Six neutrons in the 0h11/2 shell with an attraction in J = 6 pairs alone: bounds on the lowest I = 9 level

Six neutrons occupy one j = 11/2 orbit, a finite basis of 12 states. In MeV,
H = −n₆,
where n_J counts the pairs of angular momentum J = 0, 2, …, 10. The lowest level thus has as many J = 6 pairs as its quantum numbers permit. Bound E, the lowest of the four levels with total spin I = 9.

Bounds are rounded outwards (lower ones down, upper ones up), and the certificate's collected terms down. Gaps and percentages come from the printed numbers.

⟨H⟩ depends only on the mean n_J ≥ 0, so minimizing it under any conditions that every state obeys bounds E from below. There are 6·5/2 = 15 pairs, so E ≥ 15·(−1) = −15. Written as a sum over pairs, I² fixes X = 6 n₂ + 20 n₄ + 42 n₆ + 72 n₈ + 110 n₁₀ at I(I + 1) + 6·4·j(j + 1) = 90 + 858 = 948. These sum rules give −10.33, at n₆ = 351/34 and n₁₀ = 159/34.

The square of the rank-k multipole operator (k = 2, …, 11) can't be negative. Recoupled into pairs, it is G_k = 6 + 2 Σ R_k(J) n_J ≥ 0, with R_k(J) = −12{11/2 11/2 J; 11/2 11/2 k} (a 6j symbol). With v particles unpaired (the seniority), the quasi-spin Casimir gives n₀ = (6 − v)(8 − v)/24. The levels divide into 2 with v = 4 and 2 with v = 6, so n₀ ≤ 1/3.

Of these 11 inequalities the minimum violates three. Each step imposes the violated one that raises the bound most. Bounds come from the unrounded minima.
1. G₅ = 6 − (14586 n₀ − 102 n₂ − 5695 n₄ + 4953 n₆ − 2445 n₈ + 4851 n₁₀)/7293 is −4.12 there. Imposing G₅ ≥ 0 gives E ≥ −8.04, at n₆ ≈ 8.039, n₈ ≈ 4.088 and n₁₀ ≈ 2.873. In its place, G₉ (which was −2.0) would give −8.77 and G₄ (which was −0.28) would give −10.21.
2. G₂ = 6 + (10010 n₀ + 7562 n₂ + 2690 n₄ − 2590 n₆ − 5110 n₈ − 550 n₁₀)/5005 is −2.65 there. Imposing G₂ ≥ 0 gives E ≥ −7.42, at n₄ ≈ 1.22, n₆ ≈ 7.42, n₈ ≈ 2.32 and n₁₀ ≈ 4.05. In its place, G₉ (which was −0.93) would give −7.45 and G₈ (which was −0.48) would give −7.90.
3. G₉ = 6 − (646646 n₀ − 260338 n₂ + 35853 n₄ + 250705 n₆ + 53767 n₈ + 1859 n₁₀)/323323 is −0.30 there. Imposing G₉ ≥ 0 gives E ≥ −7.29, at n₂ ≈ 0.257, n₄ ≈ 0.895, n₆ ≈ 7.29, n₈ ≈ 2.61 and n₁₀ ≈ 3.95.
Now all 11 hold. For a certificate, subtract the conditions with rounded multipliers, collect terms, and give all 15 pairs the lowest coefficient:
H ≥ H − 0.5255 G₅ − 0.1301 G₂ − 0.4372 G₉ − 0.008869 (X − 948)
≥ 1.8510 + 1.6652 n₀ − 0.6092 n₂ − 0.6092 n₄ − 0.6093 n₆ − 0.6093 n₈ − 0.6093 n₁₀
≥ 1.8510 − 15·0.6093 ≥ −7.29.
Leaving out one group at a time, the linear program falls to −10.21 without the odd-rank G_k and to −7.45 without the even-rank G_k, and can spare seniority.

Trial states in this sector bound E from above. One of greatest G₂, with n_J ≈ 0.33, 1.82, 1.78, 3.00, 2.93, 5.13, gives E ≤ −3.00. The best I = 9 vector in 22 determinants (7 ms), with n_J ≈ 0, 0.71, 2.09, 4.41, 3.68, 4.11, gives E ≤ −4.41. The best vector's excess of 2.88 MeV over −7.29 comes from the certificate's terms (multiplier times value in the unrounded state), led by 0.5255·3.15 for G₅ (57%), 0.4372·2.28 for G₉ (35%) and 0.1301·1.71 for G₂ (8%).

For O of the form a†a†a† (T1) or a†a†a (T2), the three-body terms of O†O + OO† ≥ 0 cancel, which leaves 28 matrix conditions on the n_J, of size ≤ 6. Step 3 violates 14, above all T2 at rank 7/2. That one implies −132 n₀ + 188 n₂ + 124 n₄ − 67 n₆ + 46 n₈ − 28 n₁₀ ≥ 0, where step 3 has −320, and this cut alone gives −5.63. With all 28, a minimum (uncertified) has n_J ≈ 0.002, 0.88, 1.56, 5.30, 2.86, 4.39.
conditions | E ≥ | gap | time
sum rules | −10.33 | 405% | <1 ms
linear program | −7.29 | 197% | 1 ms
+ T1 | −5.66 | 86% | 20 ms
+ T2 | −5.31 | 62% | 50 ms
Gaps to the upper bound are shares of the 1.46 MeV of binding below −2.95, the mean energy of all states. So −5.31 ≤ E ≤ −4.41 MeV, with the lower bound from the T2 row, whose own certificate isn't printed.

Adding ⟨H⟩ ≤ −4.41 and extremizing each n_J encloses its mean in the true lowest state.
J | linear program | + T1, T2
0 | 0.00 to 0.34 | 0.00 to 0.34
2 | 0.00 to 3.00 | 0.43 to 1.78
4 | 0.00 to 3.36 | 1.07 to 2.45
6 | 4.41 to 7.29 | 4.41 to 5.31
8 | 0.48 to 5.93 | 2.28 to 4.51
10 | 2.97 to 6.26 | 3.68 to 5.08
An average state has n₆ = 65/22, so the lowest one has at least 1.4 times as many J = 6 pairs.